Ising model on the triangular lattice, with J₁, J₃, J₅ and J₆

The infinite triangular lattice consists of the integer points (x, y), with metric R² = x² + xy + y². Each site has a spin σ = ±1, and H = Σ J σᵢσⱼ, counting each pair once, with couplings labelled by symmetry class.

class | R² | example | pairs per site
1 | 1 | (0,0) to (1,0) | 3
3 | 4 | (0,0) to (2,0) | 3
5 | 9 | (0,0) to (3,0) | 3
6 | 12 | (0,0) to (2,2) | 3

Bound the ground-state energy per site, E₀, for (J₁, J₃, J₅, J₆) = (−3, −1, 1, 3), (−3, 3, −2, 1), (2, −1, 2, 1), (2, 2, −1, −1), (−4, 3, 1, −4), (5, 3, −1, 2), (−3, 2, 1, 1) and (8, −2, −1, 1).

With spatial averages C = ⟨σᵢσⱼ⟩, the energy per site is E = 3J₁C₁ + 3J₃C₃ + 3J₅C₅ + 3J₆C₆. An inequality that holds in every state of a small cluster can be averaged over all the cluster's symmetry images. That makes it a linear constraint on these moments in any configuration, periodic or not. Below, a, b, c, … are the values on a cluster's sites, in order, and brackets give the classes of their pairs. Each step adds a constraint that the last optimum violates, and minimizes E again. The steps were picked from a wider search, with the final certificate known.

For (−3, −1, 1, 3), E = −9C₁ − 3C₃ + 3C₅ + 9C₆. Term by term, E ≥ −24 at the moments (C₁, C₃, C₅, C₆) = (1, 1, −1, −1).
On the straight row a (0,0), b (1,0), c (3,0) [ab in class 1; bc in 3; ac in 5], ⟨(a−b+c)²⟩ = 3 − 2C₁ − 2C₃ + 2C₅ ≥ 1, as the sum is odd, so L₁ = 1 − C₁ − C₃ + C₅ ≥ 0. It was −2 at the last optimum; now linear programming gives E ≥ −18 at (1, 1, 1, −1).
On the equilateral triangle a (2,−2), b (−2,0), c (0,2) [all pairs in class 6], (a+b+c)² ≥ 1 gives L₂ = 1 + 3C₆ ≥ 0. It was −2; now E ≥ −12 at (1, 1, 1, −1/3).
On (−2,0), (0,0), (0,2) [ab, bc in 3; ac in 6], (a−b+c)² ≥ 1 gives L₃ = 1 − 2C₃ + C₆ ≥ 0. It was −4/3, but (1, 1/3, 1/3, −1/3) still reaches −12.
On (0,0), (1,0), (2,0) [ab, bc in 1; ac in 3], (a−b+c)² ≥ 1 gives L₄ = 1 − 2C₁ + C₃ ≥ 0. It was −2/3; now E ≥ −10 at (2/3, 1/3, 0, −1/3).
The certificate is E + 10 = 3L₁ + (5/2)L₂ + (3/2)L₃ + 3L₄, in which no term is negative. From above, a search of periodic cells suggests σ = −1 only where y ≡ 0, 1, 2, 3 mod 8 (8-site cell). Per cell 4 of 24, 8 of 24, 12 of 24 and 16 of 24 pairs are antiparallel, which matches the optimum, so E₀ = −10.
Relative to the ordering energy (a uniformly random configuration’s energy minus this one’s), 10, the gap went 140%, 80%, 20%, 20%, 0, and dropping one constraint reopens it to 30% (L₁), 50% (L₂), 20% (L₃) or 20% (L₄). For general couplings the multipliers are 3J₅ on L₁, (J₁ + 2J₃ + 3J₅ + 4J₆)/4 on L₂, (−3J₁ − 6J₃ − 9J₅)/4 on L₃ and (−3J₁ − 3J₅)/2 on L₄. Varying J₃ alone, the proof holds for −6 ≤ J₃ ≤ 0. Below −6 the structure is beaten by σ = +1 everywhere, with moments (1, 1, 1, 1). Above 0 it is beaten by σ = −1 only where y ≡ 0, 1, 2 mod 6 (6-site cell), with moments (5/9, 1/9, −1/3, −1/3).

For (−3, 3, −2, 1), E = −9C₁ + 9C₃ − 6C₅ + 3C₆. With L₁ to L₄, E ≥ −16 at (0, −1, 1, −1/3).
On the sites of L₁, (b+c−a)² ≥ 1 gives L₅ = 1 − C₁ + C₃ − C₅ ≥ 0. It was −1; now E ≥ −10 at (0, −1, 0, −1/3).
On (0,0), (2,0), (0,2) [all pairs in class 3], (a+b+c)² ≥ 1 gives L₆ = 1 + 3C₃ ≥ 0. It was −2; now E ≥ −9 at (1/3, −1/3, 1/3, −1/3).
The certificate is E + 9 = L₂ + (3/2)L₄ + 6L₅ + (1/2)L₆. Take σ = −1 only where y ≡ 0, 1 mod 4 (4-site cell). Per cell 4 of 12, 8 of 12, 4 of 12 and 8 of 12 pairs are antiparallel, which matches the optimum, so E₀ = −9.
Relative to the ordering energy, 9, the gap went 78%, 11%, 0, and dropping one constraint reopens it to 22% (L₂), 22% (L₄), 44% (L₅) or 11% (L₆). The simpler choice of σ = +1 only where x − y ≡ 0 mod 3 (3-site √3×√3 cell) has moments (−1/3, −1/3, 1, 1), so the certificate's nonzero terms are L₂ = 4 and L₄ = 4/3, and it lies 4 + (3/2)·(4/3) = 6 above the lower bound.

For (2, −1, 2, 1), E = 6C₁ − 3C₃ + 6C₅ + 3C₆. With L₁ to L₆, E ≥ −14 at (−1, 1/3, −1, −1/3).
On (0,0), (3,0), (0,3) [all pairs in class 5], (a+b+c)² ≥ 1 gives L₇ = 1 + 3C₅ ≥ 0. It was −2; now E ≥ −10 at (−1, 1/3, −1/3, −1/3).
On (0,0), (1,0), (0,1) [all pairs in class 1], (a+b+c)² ≥ 1 gives L₈ = 1 + 3C₁ ≥ 0. It was −2; now E ≥ −6 at (−1/3, 1/3, −1/3, −1/3).
The certificate is E + 6 = (1/2)L₂ + (3/2)L₃ + 2L₇ + 2L₈. Take σ = −1 only where 3x − y ≡ 0, 1, 3, 6 mod 8 (8-site cell). Per cell 16 of 24, 8 of 24, 16 of 24 and 16 of 24 pairs are antiparallel, which matches the optimum, so E₀ = −6.
Relative to the ordering energy, 6, the gap went 133%, 67%, 0, and dropping one constraint reopens it to 17% (L₂), 33% (L₃), 67% (L₇) or 67% (L₈). As C₃ = 1/3 + (1/6)L₂ − (1/2)L₃, any configuration within ε of E₀ has 1/3 − (1/3)ε ≤ C₃ ≤ 1/3 + (1/3)ε.

For (2, 2, −1, −1), E = 6C₁ + 6C₃ − 3C₅ − 3C₆. With L₁ to L₈, E ≥ −10 at (−1/3, −1/3, 1, 1).
The certificate is E + 10 = 2L₆ + 2L₈ + 3(1 − C₅) + 3(1 − C₆). Take σ = +1 only where x − y ≡ 0 mod 3 (3-site √3×√3 cell). Per cell 6 of 9, 6 of 9, 0 of 9 and 0 of 9 pairs are antiparallel, which matches the optimum, so E₀ = −10.
Relative to the ordering energy, 10, dropping one constraint reopens the gap to 20% (L₆) or 40% (L₈). For general couplings the multipliers are J₃ on L₆, J₁ on L₈, −3J₅ on (1 − C₅) and −3J₆ on (1 − C₆). Varying J₆ alone, the proof holds for J₆ ≤ 0. Above 0 the structure is beaten by σ = −1 only at (0,0), (2,0), (0,1), (1,2), with periods (3,0), (0,3) (9-site 3×3 cell), with moments (−1/3, −1/3, 1, 5/9).

For (−4, 3, 1, −4), E = −12C₁ + 9C₃ + 3C₅ − 12C₆. With L₁ to L₈, E ≥ −20 at (1/3, −1/3, −1/3, 1).
On (0,0), (1,0), (2,2) [ab in 1; bc in a further class 4, with R² = 7; ac in 6], (b+c−a)² ≥ 1 gives 1 − C₁ − C₆ + C₄ ≥ 0. On a (0,0), b (3,0), c (0,1), d (1,1), e (2,1) [ac, be, cd, de in 1; ad, bd in a further class 2, with R² = 3; ce in 3; ae, bc in 4; ab in 5], ⟨(a+b−c+d−e)²⟩ = 5 − 8C₁ + 2C₃ + 2C₅ + 4C₂ − 4C₄ ≥ 1, so 2 − 4C₁ + C₃ + C₅ + 2C₂ − 2C₄ ≥ 0. On a (0,0), b (1,0), c (3,0), d (−1,2), e (2,2) [ab in 1; ad, ce in 2; bc, bd in 3; be in 4; ac, de in 5; ae, cd in 6], ⟨(b+d+e−a−c)²⟩ = 5 − 2C₁ + 4C₅ − 4C₆ − 4C₂ + 2C₄ ≥ 1, so 2 − C₁ + 2C₅ − 2C₆ − 2C₂ + C₄ ≥ 0. Adding these three cancels C₂ and C₄ and leaves L₉ = 5 − 6C₁ + C₃ + 3C₅ − 3C₆ ≥ 0. It was −4/3; now E ≥ −56/3 at (1/3, −1/3, 1/9, 1).
On a (2,−2), b (−2,0), c (−1,0), d (0,0), e (1,0), f (2,0), g (0,2), add these lines, whose means follow the arrows:
  −2(bc + cd + de + ef) → −8C₁
  2(bd + ce + df) + af + fg → 8C₃
  −2(be + cf) → −4C₅
  −(ab + bg) → −2C₆
Over 2⁷ states the least sum is −6, so L₁₀ = 3 − 4C₁ + 4C₃ − 2C₅ − C₆ ≥ 0. It was −8/9; now E ≥ −18 at (2/9, −1/3, −1/9, 1).
The certificate is E + 18 = (3/2)L₆ + (3/2)L₉ + (3/4)L₁₀ + (27/4)(1 − C₆). Take σ = −1 only at (0,0), (1,2), (0,3), (1,3), with periods (2,2), (−2,4) (12-site 2√3×2√3 cell). Per cell 14 of 36, 24 of 36, 20 of 36 and 0 of 36 pairs are antiparallel, which matches the optimum, so E₀ = −18.
Relative to the ordering energy, 18, the gap went 11%, 3.7%, 0, and dropping one constraint reopens it to 6.7% (L₆), 11% (L₉) or 3.7% (L₁₀). The simpler choice of σ = −1 only where x − y ≡ 0, 1, 2 mod 6 (6-site cell) has moments (1/9, −1/3, −1/3, 1), so the certificate's nonzero term is L₁₀ = 8/9, and it lies (3/4)·(8/9) = 2/3 above the lower bound.

For (5, 3, −1, 2), E = 15C₁ + 9C₃ − 3C₅ + 6C₆. With L₁ to L₁₀, E ≥ −13 at (−1/3, −1/3, 1, −1/3).
On a (0,−2), b (2,−2), c (0,−1), d (1,−1), e (−2,0), f (−1,0), g (0,0), k (1,0), l (2,0), m (−1,1), o (0,1), p (−2,2), r (0,2), add:
  2(cg + dg + fg + gk + gm + go) + ac + bd + cd + cf + dk + ef + fm + kl + ko + mo + mp + or → 24C₁
  2(ag + bg + eg + gl + gp + gr) + ab + ae + bl + ep + lr + pr → 18C₃
  −(ao + bm + cr + dp + ek + fl) → −6C₅
  2(al + ap + be + br + er + lp) → 12C₆
Over 2¹³ states the least sum is −16, so L₁₁ = 8 + 12C₁ + 9C₃ − 3C₅ + 6C₆ ≥ 0. It was −4; now E ≥ −9 at (−1/3, −1/3, 1, 1/3).
The certificate is E + 9 = L₈ + L₁₁. Take σ = −1 only where x − y ≡ 0, 1 mod 4 (4-site cell). Per cell 8 of 12, 8 of 12, 8 of 12 and 8 of 12 pairs are antiparallel, and the moments are (−1/3, −1/3, −1/3, −1/3), so E₀ = −9.
Relative to the ordering energy, 9, the gap went 44%, 0, and dropping one constraint reopens it to 22% (L₈) or 44% (L₁₁). The simpler choice of σ = +1 only where x − y ≡ 0 mod 3 (3-site √3×√3 cell) has moments (−1/3, −1/3, 1, 1), so the certificate's nonzero term is L₁₁ = 4, and it lies 4 above the lower bound.

For (−3, 2, 1, 1), E = −9C₁ + 6C₃ + 3C₅ + 3C₆. With L₁ to L₁₁, E ≥ −7 at (1/3, −1/3, −1/3, −1/3).
On a (1,−1), b (2,−1), c (3,−1), d (0,0), e (1,0), f (2,0), g (3,0), k (−1,1), l (0,1), m (1,1), o (2,1), p (3,1), r (−1,2), s (0,2), t (1,2), u (2,2), v (−1,3), w (0,3), β (1,3), add:
  −(em + fm + lm + mo + ms + mt) − 2(ab + ad + ae + bc + cf + cg + dk + ef + el + fo + gp + kl + kr + ls + op + ot + pu + rv + st + sv + tβ + uβ + vw + wβ) → −54C₁
  6(ac + ak + cp + kv + pβ + vβ) + 4(am + cm + km + mp + mv + mβ) + 2(bl + bo + df + ds + eg + er + fu + gt + lw + ow + rt + su) + et + fs + lo → 87C₃
  3(br + bu + dg + dw + gw + ru) + 2(at + cs + eβ + fv + ko + lp) → 30C₅
  5(bw + du + gr) + 4(ap + av + ck + cβ + kβ + pv) → 39C₆
  3(bd + bg + dr + gu + rw + uw) − 3(bm + dm + gm + mr + mu + mw) → 0, in class 2
Over 2¹⁹ states the least sum is −58, so L₁₂ = 58 − 54C₁ + 87C₃ + 30C₅ + 39C₆ ≥ 0. It was −12; now E ≥ −67/10 at (13/30, −2/15, −1/3, −1/3).
The certificate is E + 67/10 = (27/40)L₂ + (153/40)L₄ + (3/4)L₇ + (1/40)L₁₂. Take σ = −1 only where 4x − y ≡ 0, 1, 2, 5, 6, 7, 10, 11, 15, 16, 20, 21 mod 24 (24-site cell). Per cell 20 of 72, 40 of 72, 48 of 72 and 48 of 72 pairs are antiparallel, and the moments are (4/9, −1/9, −1/3, −1/3), so −67/10 ≤ E₀ ≤ −20/3. The gap, (1/40)·(4/3) = 1/30, comes from L₁₂ = 4/3. The search did not close it.
Relative to the ordering energy, 20/3, the gap went 5.0%, 0.50%, and dropping one constraint widens it to 12% (L₂), 34% (L₄), 7.6% (L₇) or 5.0% (L₁₂). The simpler choice of σ = −1 only where y ≡ 0, 1, 2 mod 6 (6-site cell) has moments (5/9, 1/9, −1/3, −1/3), so the certificate's nonzero term is L₁₂ = 44/3, and it lies (1/40)·(44/3) = 11/30 above the lower bound.

For (8, −2, −1, 1), E = 24C₁ − 6C₃ − 3C₅ + 3C₆. With L₁ to L₁₂, E ≥ −14 at (−1/3, 1, 1, 1).
On the sites of L₁, (a+b−c)² ≥ 1 gives L₁₃ = 1 + C₁ − C₃ − C₅ ≥ 0. It was −4/3; now E ≥ −12 at (−1/3, 1/3, 1/3, −1/3).
On a cluster of 19 sites, optimized weights (not listed), checked on all 2¹⁹ states, give L₁₄ = 3 + 7C₁ − 2C₃ − C₅ + C₆ ≥ 0. It was −2/3; now E ≥ −10 at (−1/3, 1, −1/3, 1).
The certificate is E + 10 = L₈ + 3L₁₄. Take σ = −1 only where y ≡ 0 mod 2 (2-site cell). Per cell 4 of 6, 0 of 6, 4 of 6 and 0 of 6 pairs are antiparallel, which matches the optimum, so E₀ = −10.
Relative to the ordering energy, 10, the gap went 40%, 20%, 0, and dropping one constraint reopens it to 11% (L₈) or 20% (L₁₄). For general couplings the multipliers are (2J₅ − J₃)/2 on L₇, (2J₁ + 7J₃)/2 on L₈, −3J₃/2 on L₁₄ and (−3J₃ − 6J₆)/2 on (1 − C₆). Varying J₃ alone, the proof holds for −16/7 ≤ J₃ ≤ −2. Above −2 the structure is beaten by σ = −1 only where 3x − y ≡ 0, 1, 3, 6 mod 8 (8-site cell), with moments (−1/3, 1/3, −1/3, −1/3).

The searches whose results were kept took 3 s.